The lowest band of a two-dimensional electron in a reversing magnetic field

H = −∂²/∂x² + (−i∂/∂y − A(x))² + V(x) acts in the continuum plane. The field B = A′ is −1 for x < 0, −1 for 0 < x < 1.5 and 1 for x > 1.5, and A(0) = 0. V is 0.5 for 0 < x < 1.5, and otherwise 0. Enclose E, the bottom of the spectrum.

Bounds are rounded outwards (lower ones down, upper ones up), and the least values of G and the parabolas' minima are rounded down. Gaps come from the printed numbers.

Here A = −x, −x and x − 3 in turn. For ψ = e^(iky)f(x), the potential for f is (A − k)² + V, with lowest level E(k). The commutator of the two velocities gives H ≥ B + V ≥ −1. Dropping the field altogether gives 0.

From above, take f = 27 + 12x − 4x² on −1.5 < x < 4.5, and 0 elsewhere.
x | ∫f² | ∫f′² | ∫Af² | ∫A²f²
−1.5 to 0 | 4293/10 | 504 | 7047/40 | 31347/280
0 to 1.5 | 16443/10 | 72 | −53703/40 | 388557/280
1.5 to 4.5 | 10368/5 | 576 | −5832/5 | 52488/35
The best k is ⟨A⟩ ≈ −0.5625, with energy 0.2778 + 0.7232 − 0.3164 + 0.1982 (the last from V), so E ≤ 0.883.

At k = −0.7, for any continuous F, expanding ∫(f′ + Ff)² ≥ 0 bounds E(k) by the least of G = F′ − F² + (A + 0.7)² + V.
x | F | G | least
below 0 | −0.82 + 0.9x | 0.7176 + 0.076x + 0.19x² | 0.710
0 to 0.25 | −0.82 + 0.48x | 0.7976 − 0.6128x + 0.7696x² | 0.692
0.25 to 0.5 | −0.83 + 0.52x | 0.8211 − 0.5368x + 0.7296x² | 0.722
0.5 to 0.75 | −0.81 + 0.48x | 0.8139 − 0.6224x + 0.7696x² | 0.695
0.75 to 1 | −0.75 + 0.4x | 0.8275 − 0.8x + 0.84x² | 0.700
1 to 1.25 | −0.59 + 0.24x | 0.8819 − 1.1168x + 0.9424x² | 0.707
1.25 to 1.5 | −0.29 | 0.9059 − 1.4x + x² | 0.718
1.5 to 1.75 | −0.95 + 0.44x | 4.8275 − 3.764x + 0.8064x² | 0.710
1.75 to 2 | −1.23 + 0.6x | 4.3771 − 3.124x + 0.64x² | 0.689
2 to 2.25 | −1.47 + 0.72x | 3.8491 − 2.4832x + 0.4816x² | 0.700
2.25 to 2.5 | −1.56 + 0.76x | 3.6164 − 2.2288x + 0.4224x² | 0.684
2.5 to 2.75 | −1.66 + 0.8x | 3.3344 − 1.944x + 0.36x² | 0.710
2.75 to 3 | −1.66 + 0.8x | 3.3344 − 1.944x + 0.36x² | 0.710
3 to 3.25 | −1.54 + 0.76x | 3.6784 − 2.2592x + 0.4224x² | 0.702
3.25 to 3.5 | −1.28 + 0.68x | 4.3316 − 2.8592x + 0.5376x² | 0.717
above 3.5 | −2.4 + x | 0.53 + 0.2x | 1.230
So E(−0.7) ≥ 0.684, against an uncertified estimate of 0.782.

Outside −4 ≤ k ≤ 2.5, |A − k| ≥ 2.5 for 0 ≤ x ≤ 1.5. Any zero of A − k then has 2.5 magnetic lengths of uniform field on each side. Cut out with Neumann ends, that oscillator starts above 0.98|B|, and the potential is higher everywhere else, so E(k) ≥ 0.98. In between, E(k) − k² is a minimum of functions linear in k, so it's concave and lies above its chords. Fine step potentials bound E(k) at each node:
k | E(k) ≥ | parabola below E back to the last node (rounded) | its minimum
−4 | 9.706 | – | –
−1 | 0.843 | k² + 2.0457k + 1.8887 | 0.842 at −1.02
−0.7 | 0.782 | k² + 1.4967k + 1.3397 | 0.779 at −0.75
−0.63 | 0.782 | k² + 1.3300k + 1.2230 | 0.780 at −0.665
−0.5 | 0.794 | k² + 1.2223k + 1.1552 | 0.781 at −0.61
−0.4 | 0.811 | k² + 1.0700k + 1.0790 | 0.794 at −0.5
0 | 0.910 | k² + 0.6475k + 0.9100 | 0.805 at −0.32
0.6 | 0.991 | k² − 0.4650k + 0.9100 | 0.855 at 0.23
1.2 | 0.999 | k² − 1.7867k + 1.7030 | 0.904 at 0.89
1.8 | 0.999 | k² − 3.0000k + 3.1590 | 0.909 at 1.50
2.5 | 0.999 | k² − 4.3000k + 5.4990 | 0.876 at 2.15
The weakest stretch, −1 to −0.7, gives E ≥ 0.779.

Finite elements at k = −0.669 give E ≤ 0.78189. Adding nodes where the bound is weakest, with each E(k) bounded to five places:
nodes | weakest k | lower | gap/max abs(B) | seconds
2 | −0.08 | −5.7 | 6.5 | 0.8
4 | −0.90 | 0.09 | 0.69 | 1
7 | −0.53 | 0.62 | 0.16 | 2
11 | −0.75 | 0.7799 | 0.0020 | 3
14 | −0.68 | 0.78178 | 1.1e-4 | 4
With 14 nodes, the parabolas stay above the unrounded upper bound outside [−0.7, −0.63], so any minimizing k lies there.

At k = −0.669, ⟨x⟩ ≈ 1.80, ⟨(A − k)²⟩ ≈ 0.328 and E″ ≈ 0.98, and the regions hold 0.0403, 0.3195 and 0.6402 of the state (uncertified). The band dips at least 0.218 below the bulk Landau level 1.